An angle-dependent inverse-square term in two dimensions

(a) In polar coordinates in two dimensions, let K = −∇² − 1/r + V(θ)/r² with V = 3 − (1/2) cos θ − (1/20) cos 2θ (ħ²/2m = 1). Decide whether K is bounded below, and if so enclose its lowest energy E₀.
(b) As in (a), with V = 3 − (1/2) cos θ − (1/10) cos 2θ.
(c) As in (a), with V = 3 − (1/2) cos θ − (1/5) cos 2θ.

Bounds are rounded outwards (lower ones down, upper ones up). Gaps and percentages come from the rounded numbers as printed.

(a) Let Λ be the lowest level of the angular operator H = −d²/dθ² + V. The radial problem has Λ/r², so by Hardy's inequality K is bounded below if Λ > 0, and not if Λ < 0. The ground state of H has no node, so work among states even in θ. With c = cos θ ∈ [−1, 1], V = −c²/10 − c/2 + 61/20.

For real W(θ), integrating ‖ψ′ + Wψ‖² by parts gives H = A†A + U, with A = d/dθ + W and U = V + W′ − W². As A†A ≥ 0, Λ ≥ inf U, and a number lies under U if the difference can be written with no negative term. With W = (bc + a) sin θ, U = b²c⁴ + 2abc³ + (a² − b² + 2b − 1/10)c² + (−2ab + a − 1/2)c − a² − b + 61/20, and inf U is largest near a = 0.465 and b = −0.0405. For W = (7/15 − 13c/300) sin θ,
  W′ = −13c²/150 + 7c/15 + 13/300 and W² = −169c⁴/90000 + 91c³/2250 − 2159c²/10000 − 91c/2250 + 49/225
  U = 169c⁴/90000 − 91c³/2250 + 877c²/30000 + 8c/1125 + 647/225
  U − 431/150 = (1 − c)[(49/5000)(c + 10/21)² + c²(863/30000 − 169c/90000)] ≥ 0
so Λ ≥ 431/150 > 2.873333.

Take ψ = 1 + c/2 + c²/12, so that ψ′ = (−c/6 − 1/2) sin θ. Averaging over the normalized measure, ⟨cⁿ⁺²⟩/⟨cⁿ⟩ = (n + 1)/(n + 2) and odd moments vanish, so ⟨c²⟩ = 1/2, ⟨c⁴⟩ = 3/8 and ⟨c⁶⟩ = 5/16. Then
  norm = ⟨c⁴/144 + c³/12 + 5c²/12 + c + 1⟩ = 1/384 + 5/24 + 1 = 155/128
  kinetic = ⟨−c⁴/36 − c³/6 − 2c²/9 + c/6 + 1/4⟩ = −1/96 − 1/9 + 1/4 = 37/288
  potential = ⟨−c⁶/1440 − 17c⁵/1440 − 179c⁴/2880 − 13c³/240 + 161c²/240 + 51c/20 + 61/20⟩ = −1/4608 − 179/7680 + 161/480 + 61/20 = 38729/11520
and Λ ≤ (37/288 + 38729/11520)/(155/128) = 13403/4650 < 2.882366.

So K is bounded below. Its Friedrichs extension has E₀ = −1/(1 + 2√Λ)², which increases with Λ: E₀ ≥ −1/(1 + 2√(431/150))² > −0.051885 and E₀ ≤ −1/(1 + 2√(13403/4650))² < −0.051758.

So −0.051885 ≤ E₀ ≤ −0.051758, a gap of 0.25% of the binding energy. Numerically (uncertified) E₀ ≈ −0.0517601. On the same scale the lower bound misses it by 0.24%, and the upper by 0.0041%.

(b) With c = cos θ ∈ [−1, 1], V = −c²/5 − c/2 + 31/10.

With W = a sin θ, U = (a² − 1/5)c² + (a − 1/2)c + 31/10 − a², and inf U is largest near a = 0.472. For W = (19/40) sin θ,
  W′ = 19c/40 and W² = 361/1600 − 361c²/1600
  U = 41c²/1600 − c/40 + 4599/1600
  U − 4589/1600 = 41c²/1600 − c/40 + 1/160 = (1/40)(c − 1/2)² + c²/1600 ≥ 0
so Λ ≥ 4589/1600 = 2.868125.

Take ψ = 1 + c/2 + c²/8, so that ψ′ = (−c/4 − 1/2) sin θ. Averaging over the normalized measure, ⟨cⁿ⁺²⟩/⟨cⁿ⟩ = (n + 1)/(n + 2) and odd moments vanish, so ⟨c²⟩ = 1/2, ⟨c⁴⟩ = 3/8 and ⟨c⁶⟩ = 5/16. Then
  norm = ⟨c⁴/64 + c³/8 + c²/2 + c + 1⟩ = 3/512 + 1/4 + 1 = 643/512
  kinetic = ⟨−c⁴/16 − c³/4 − 3c²/16 + c/4 + 1/4⟩ = −3/128 − 3/32 + 1/4 = 17/128
  potential = ⟨−c⁶/320 − 21c⁵/640 − 73c⁴/640 − c³/16 + 17c²/20 + 13c/5 + 31/10⟩ = −1/1024 − 219/5120 + 17/40 + 31/10 = 557/160
and Λ ≤ (17/128 + 557/160)/(643/512) = 9252/3215 < 2.877761.

So K is bounded below. Its Friedrichs extension has E₀ = −1/(1 + 2√Λ)², which increases with Λ: E₀ ≥ −1/(1 + 2√(4589/1600))² > −0.051957 and E₀ ≤ −1/(1 + 2√(9252/3215))² < −0.051822.

So −0.051957 ≤ E₀ ≤ −0.051822, a gap of 0.26% of the binding energy. Numerically (uncertified) E₀ ≈ −0.0518249. On the same scale the lower bound misses it by 0.25%, and the upper by 0.0056%.

(c) With c = cos θ ∈ [−1, 1], V = −2c²/5 − c/2 + 16/5.

With W = (kc² + bc + a) sin θ, U = k²c⁶ + 2bkc⁵ + (2ak + b² − k²)c⁴ + (2ab − 2bk + 3k)c³ + (a² − 2ak − b² + 2b − 2/5)c² + (−2ab + a − 2k − 1/2)c − a² − b + 16/5, and inf U is largest near a = 0.519, b = 0.0646 and k = −0.0188. For W = (−c²/50 + 8c/125 + 13/25) sin θ,
  W′ = −3c³/50 + 16c²/125 + 14c/25 − 8/125 and W² = −c⁶/2500 + 8c⁵/3125 + 1069c⁴/62500 − 216c³/3125 − 4486c²/15625 + 208c/3125 + 169/625
  U = c⁶/2500 − 8c⁵/3125 − 1069c⁴/62500 + 57c³/6250 + 236c²/15625 − 41c/6250 + 1791/625
  U − 358/125 = (c + 1)(1 − c)[(1681/250000)(c − 20/41)² + c²(c + 1)(37/12500 − c/2500) + 351c²/50000] ≥ 0
so Λ ≥ 358/125 = 2.864.

Take ψ = 1 + 9c/16 + 3c²/16, so that ψ′ = (−3c/8 − 9/16) sin θ. Averaging over the normalized measure, ⟨cⁿ⁺²⟩/⟨cⁿ⟩ = (n + 1)/(n + 2) and odd moments vanish, so ⟨c²⟩ = 1/2, ⟨c⁴⟩ = 3/8 and ⟨c⁶⟩ = 5/16. Then
  norm = ⟨9c⁴/256 + 27c³/128 + 177c²/256 + 9c/8 + 1⟩ = 27/2048 + 177/512 + 1 = 2783/2048
  kinetic = ⟨−9c⁴/64 − 27c³/64 − 45c²/256 + 27c/64 + 81/256⟩ = −27/512 − 45/512 + 81/256 = 45/256
  potential = ⟨−9c⁶/640 − 261c⁵/2560 − 69c⁴/256 − 309c³/2560 + 5c²/4 + 31c/10 + 16/5⟩ = −9/2048 − 207/2048 + 5/8 + 16/5 = 4761/1280
and Λ ≤ (45/256 + 4761/1280)/(2783/2048) = 39888/13915 < 2.866547.

So K is bounded below. Its Friedrichs extension has E₀ = −1/(1 + 2√Λ)², which increases with Λ: E₀ ≥ −1/(1 + 2√(358/125))² > −0.052015 and E₀ ≤ −1/(1 + 2√(39888/13915))² < −0.051978.

So −0.052015 ≤ E₀ ≤ −0.051978, a gap of 0.071% of the binding energy. Numerically (uncertified) E₀ ≈ −0.0519842. On the same scale the lower bound misses it by 0.059%, and the upper by 0.012%.